Lower bounds from smaller clusters, for a biexciton with hole masses 5 and 3 and electron masses 3 and 1

Four point charges move in continuous three-dimensional space, with H = Σ pᵢ²/2mᵢ + Σᵢ<ⱼ qᵢqⱼ/rᵢⱼ and ħ = 1. Particles 1 to 4 have charges +1, +1, −1, −1 and masses 5, 3, 3, 1. E is the bottom of the spectrum, at zero total momentum. Labels such as 13 name groups of particles. Bound E by splitting H.

Bounds are rounded outwards (lower ones down, upper ones up). Gaps, and percentages of them, come from the printed numbers.

If H is split into pieces, E is at least the sum of their ground energies. An attraction −g/r with kinetic energy νk²/2, where the momentum k is conjugate to the separation, has the ground energy −g²/(2ν). An isolated pair has ν = 1/mᵢ + 1/mⱼ:
attracting pairs | g | ν | energy alone
13 | 1 | 8/15 | −0.9375
14 | 1 | 1.2 | −5/12
23 | 1 | 2/3 | −0.75
24 | 1 | 4/3 | −0.375

Drop the repulsions (12, 34) and divide each particle's kinetic energy equally among its attractions. Rounded down, the pairs get ν₁₃ = 4/15; ν₁₄ = 0.6; ν₂₃ = 1/3; ν₂₄ = 2/3, so E ≥ −½[1/(4/15) + 1/0.6 + 1/(1/3) + 1/(2/3)] ≥ −4.9584. Better, particle 1 gives all to 13; 2 gives all to 23; 3 gives 0.7 to 13 and 0.3 to 23; 4 gives 0.5 to 14 and 0.5 to 24. Then ν₁₃ = ν₂₃ = 13/30; ν₁₄ = ν₂₄ = 0.5, and E ≥ −½[2 × 1/(13/30) + 2 × 1/0.5] ≥ −4.3077.

At zero total momentum p₁ can be eliminated, and any combination Σcₙpₙ with cⱼ − cᵢ = 1 (and c₁ = 0) is conjugate to the separation of i and j. A semidefinite program picks
k₁₃ = 0.58p₂ + p₃ + 0.37p₄, ν₁₃ = 0.46
k₁₄ = 0.25p₂ + 0.14p₃ + p₄, ν₁₄ = 0.741
k₂₃ = −0.69p₂ + 0.31p₃ − 0.21p₄, ν₂₃ = 0.534
k₂₄ = −0.31p₂ − 0.08p₃ + 0.69p₄, ν₂₄ = 0.77
To three decimals, Σνk² is 0.529p₂² + 0.531p₃² + 1.194p₄² + 0.395p₂·p₃ + 0.393p₂·p₄ + 0.393p₃·p₄, and twice the kinetic energy is 0.533p₂² + 0.533p₃² + 1.2p₄² + 0.4p₂·p₃ + 0.4p₂·p₄ + 0.4p₃·p₄. Unrounded, the latter minus the former is positive semidefinite. So E ≥ −½[1/0.46 + 1/0.741 + 1/0.534 + 1/0.77] ≥ −3.3475.

A triple can also keep part of a repulsion. Each takes a positive part of the kinetic form, which fixes its three ν (rounded here, with their shares of the isolated values; the rest of each is spent in triples that lack that pair). Its energy is at least inf (hφ)/φ for its Hamiltonian h and any φ > 0 (Barta). Here log φ is a polynomial of 255 terms in compactified distances, and Bernstein expansions verify the infimum. With optimized shares:
134: potential −0.41/r₁₃ − 0.62/r₁₄ + 0.57/r₃₄, with ν₁₃ = 0.2221 (42%), ν₁₄ = 0.4831 (40%), ν₃₄ = 0.1605 (12%). Its pair 14 alone would have −0.3978, and the triple is above −0.40095.
234: potential −0.33/r₂₃ − 0.54/r₂₄ + 0.43/r₃₄, with ν₂₃ = 0.2554 (38%), ν₂₄ = 0.5528 (41%), ν₃₄ = 0.1179 (8.8%). Its pair 24 alone would have −0.2637, and the triple is above −0.26534.
123: potential −0.59/r₁₃ − 0.67/r₂₃ + 0.73/r₁₂, with ν₁₃ = 0.3081 (58%), ν₂₃ = 0.3973 (60%), ν₁₂ = 0.0572 (11%). Its pair 13 alone would have −0.5649, and the triple is above −0.57041.
124: potential −0.38/r₁₄ − 0.46/r₂₄ + 0.27/r₁₂, with ν₁₄ = 0.5983 (50%), ν₂₄ = 0.6640 (50%), ν₁₂ = 0.0107 (2.0%). Its pair 24 alone would have −0.1593, and the triple is above −0.22251.
So E ≥ −0.40095 − 0.26534 − 0.57041 − 0.22251 ≥ −1.4593.

Alternatively, keep all six forces. At each distance R of its nuclei, a hydrogen molecule's electrons lie above the clamped curve W(R), which includes 1/R and is bounded below separately. Let −ε(s) be the resulting lower bound on the nuclear motion sk²/2 + W, so that ε(0) = 1.1746. Let 3 and 4 play the molecule's electrons, with an inverse mass of at least a = 0.3333, and keep only the relative motion of 1 and 2, whose inverse masses, rounded down, add up to ν = 0.5333. Scaling gives s = ν/a ≥ 1.6, and E ≥ −ε/a = −1.0118/0.3333 ≥ −3.0358. Better, give a share θ of the whole potential to this molecule, with a = 0.3333, and the rest to a second, of opposite charges, in which 1 and 2 play the electrons, with inverse mass b = 0.2. What is left lets the nuclei vibrate with s = (0.5333 − 2b)/a ≥ 0.39 and (1.3333 − 2a)/b ≥ 3.3. So E ≥ −1.0303θ²/a − 1.0118(1 − θ)²/b, whose maximum, near θ = 0.621, is at least −1.9188. The value ε = 1.0118 isn't set by the well, but is all that is proved about W beyond R = 170.

From above, 200 correlated Gaussians give E ≤ −1.3167, in ball arithmetic. Relative to that energy:
pieces | E ≥ | gap | seconds
pairs, equal shares | −4.9584 | 277% | –
pairs, tuned shares | −4.3077 | 227% | –
pairs, mixed momenta | −3.3475 | 154% | 0.02
triples | −1.4593 | 11% | 76
one hydrogen molecule | −3.0358 | 131% | –
two hydrogen molecules | −1.9188 | 46% | –
Thus −1.4593 ≤ E ≤ −1.3167, from the row for triples. Triples close 93% of the gap that pairs leave.

The rest is uncertified. The triples' own trial energies add up to −1.4484, so up to about 7.6% of their gap comes from bounding them, and the rest from the splitting. With the repulsions dropped, the best triples would give about −3.24. In the Gaussian state the repulsion is 0.399 (12) and 0.355 (34), or 37% of the pairs' gap of 2.0308. Each triple's mean in that state exceeds its bound. The last column is the loss, relative to |E|, of the best splitting without that triple and its copies.
triple | mean | excess, over all copies | loss without it
134 | −0.36086 | 0.04009 | 19%
234 | −0.22545 | 0.03989 | 14%
123 | −0.54731 | 0.02310 | 42%
124 | −0.18318 | 0.03933 | 11%

The relaxations' optimal ⟨1/r⟩, beside the Gaussian state's:
pairs | coupling | pairs' optimum | triples' optimum | Gaussians
12 | +1 | dropped | 0.49 | 0.399
13 | −1 | 2.17 | 1.4 | 1.75
14 | −1 | 1.35 | 0.68 | 0.394
23 | −1 | 1.87 | 0.94 | 0.512
24 | −1 | 1.30 | 0.70 | 0.727
34 | +1 | dropped | 0.38 | 0.355